A local energy with a node for a Hulthén potential with exponential terms

(a) A particle in three dimensions has H = −∇² + V with V = −6/(e^r − 1) + 6e^(−2r) (ħ²/2m = 1). E₀ < E₁ < … are its levels among s states. Bound the excited level E₁.
(b) As in (a), with V = −16/(e^r − 1) + 6e^(−2r).

Bounds are rounded outwards (lower ones down, upper ones up). Gaps and percentages come from the rounded numbers as printed.

(a) On u = rψ, with u(0) = 0, H acts as −u″ + Vu. Put z = 1 − e^(−r) ∈ (0, 1), so that z′ = 1 − z and V = −6/z + 12 − 12z + 6z².

Let ξ = P exp(−∫W dr) have one node. States that vanish at ξ's node form a subspace of codimension one, on which Barta's argument works on each side, so E₁ ≥ inf U with U = Hξ/ξ = V + W′ − W² + (2WP′ − P″)/P. W is chosen to cancel the pole, and primes mean d/dr.

Take P = z − 8/15 and W = 13/10 − 24/(25z). Then
  2WP′ − P″ = −48/(25z) + 138/25 − 18z/5 = (18/(5z) − 18/5)(z − 8/15)
  V + W′ − W² = 24/(625z²) − 558/(125z) + 1031/100 − 12z + 6z²
  U = 24/(625z²) − 108/(125z) + 671/100 − 12z + 6z²
  z²(U + 3/20) = 24/625 − 108z/125 + 343z²/50 − 12z³ + 6z⁴ = 6(z² − z + 3/40)² + (1 − z)(1/250 + z/25) + 13/20000 ≥ 0
so E₁ ≥ −3/20 = −0.15.

Upper bound. The eigenvalues of H on any two-dimensional subspace, its Ritz values, lie above E₀ and E₁ in turn. Take φ = z e^(−r/4) and the orthogonal χ = (z − 6/7)φ. Matrix elements are taken as (g, Hh) = ∫(g′h′ + Vgh). Averaging over the normalized φ², ⟨zⁿ⁺¹⟩/⟨zⁿ⟩ = 2(n + 3)/(2n + 7), so ⟨1/z²⟩ = 15/8, ⟨1/z⟩ = 5/4, ⟨z⟩ = 6/7, ⟨z²⟩ = 16/21, ⟨z³⟩ = 160/231 and ⟨z⁴⟩ = 640/1001. Then
  (φ, Hφ) = ⟨1/z² − 17/(2z) + 217/16 − 12z + 6z²⟩ = 15/8 − 85/8 + 217/16 − 72/7 + 32/7 = −101/112
  (φ, Hχ) = ⟨−6/(7z²) + 65/(7z) − 179/8 + 2811z/112 − 120z²/7 + 6z³⟩ = −45/28 + 325/28 − 179/8 + 8433/392 − 640/49 + 320/77 = 501/2156
  (χ, Hχ) = ⟨36/(49z²) − 474/(49z) + 907/28 − 9645z/196 + 32961z²/784 − 156z³/7 + 6z⁴⟩ = 135/98 − 1185/98 + 907/28 − 28935/686 + 10987/343 − 8320/539 + 3840/1001 = −13437/196196
  ‖χ‖² = ⟨36/49 − 12z/7 + z²⟩ = 36/49 − 72/49 + 16/21 = 4/147
The Ritz values solve (E + 101/112)(E + 40311/16016) = 753003/379456, so E₀ ≤ −3911/2288 − √((6467/8008)² + 753003/379456) < −3.3331 and E₁ ≤ −3911/2288 + √((6467/8008)² + 753003/379456) < −0.0855.

So −0.1500 ≤ E₁ ≤ −0.0855, a gap of 1.7% of the spacing E₁ − E₀ (3.80). Numerically (uncertified) E₁ ≈ −0.08774. On the same scale the lower bound misses it by 1.6%, and the upper by 0.059%.

(b) Put z = 1 − e^(−r) ∈ (0, 1), so that z′ = 1 − z and V = −16/z + 22 − 12z + 6z².

Take P = z − 13/60 and W = 23/6 − 169/(180z). Then
  2WP′ − P″ = −169/(90z) + 949/90 − 26z/3 = (26/(3z) − 26/3)(z − 13/60)
  V + W′ − W² = 1859/(32400z²) − 263/(27z) + 263/36 − 12z + 6z²
  U = 1859/(32400z²) − 29/(27z) − 49/36 − 12z + 6z²
  z²(U + 17/2) = 1859/32400 − 29z/27 + 257z²/36 − 12z³ + 6z⁴ = 6(z² − z + 1/12)² + (5/36)(z − 4/15)² + 7/1200 ≥ 0
so E₁ ≥ −17/2 = −8.5.

Upper bound. Take φ = z e^(−3r) and the orthogonal χ = (z − 1/3)φ. Averaging over the normalized φ², ⟨zⁿ⁺¹⟩/⟨zⁿ⟩ = (n + 3)/(n + 9), so ⟨1/z²⟩ = 28, ⟨1/z⟩ = 4, ⟨z⟩ = 1/3, ⟨z²⟩ = 2/15, ⟨z³⟩ = 2/33 and ⟨z⁴⟩ = 1/33. Then
  (φ, Hφ) = ⟨1/z² − 24/z + 38 − 12z + 6z²⟩ = 28 − 96 + 38 − 4 + 4/5 = −166/5
  (φ, Hχ) = ⟨−1/(3z²) + 10/z − 125/3 + 46z − 14z² + 6z³⟩ = −28/3 + 40 − 125/3 + 46/3 − 28/15 + 4/11 = 467/165
  (χ, Hχ) = ⟨1/(9z²) − 4/z + 248/9 − 196z/3 + 167z²/3 − 16z³ + 6z⁴⟩ = 28/9 − 16 + 248/9 − 196/9 + 334/45 − 32/33 + 2/11 = −236/495
  ‖χ‖² = ⟨1/9 − 2z/3 + z²⟩ = 1/9 − 2/9 + 2/15 = 1/45
The Ritz values solve (E + 166/5)(E + 236/11) = 218089/605, so E₀ ≤ −1503/55 − √((323/55)² + 218089/605) < −47.20 and E₁ ≤ −1503/55 + √((323/55)² + 218089/605) < −7.45.

So −8.50 ≤ E₁ ≤ −7.45, a gap of 2.4% of the spacing E₁ − E₀ (44.5). Numerically (uncertified) E₁ ≈ −7.508. On the same scale the lower bound misses it by 2.2%, and the upper by 0.13%.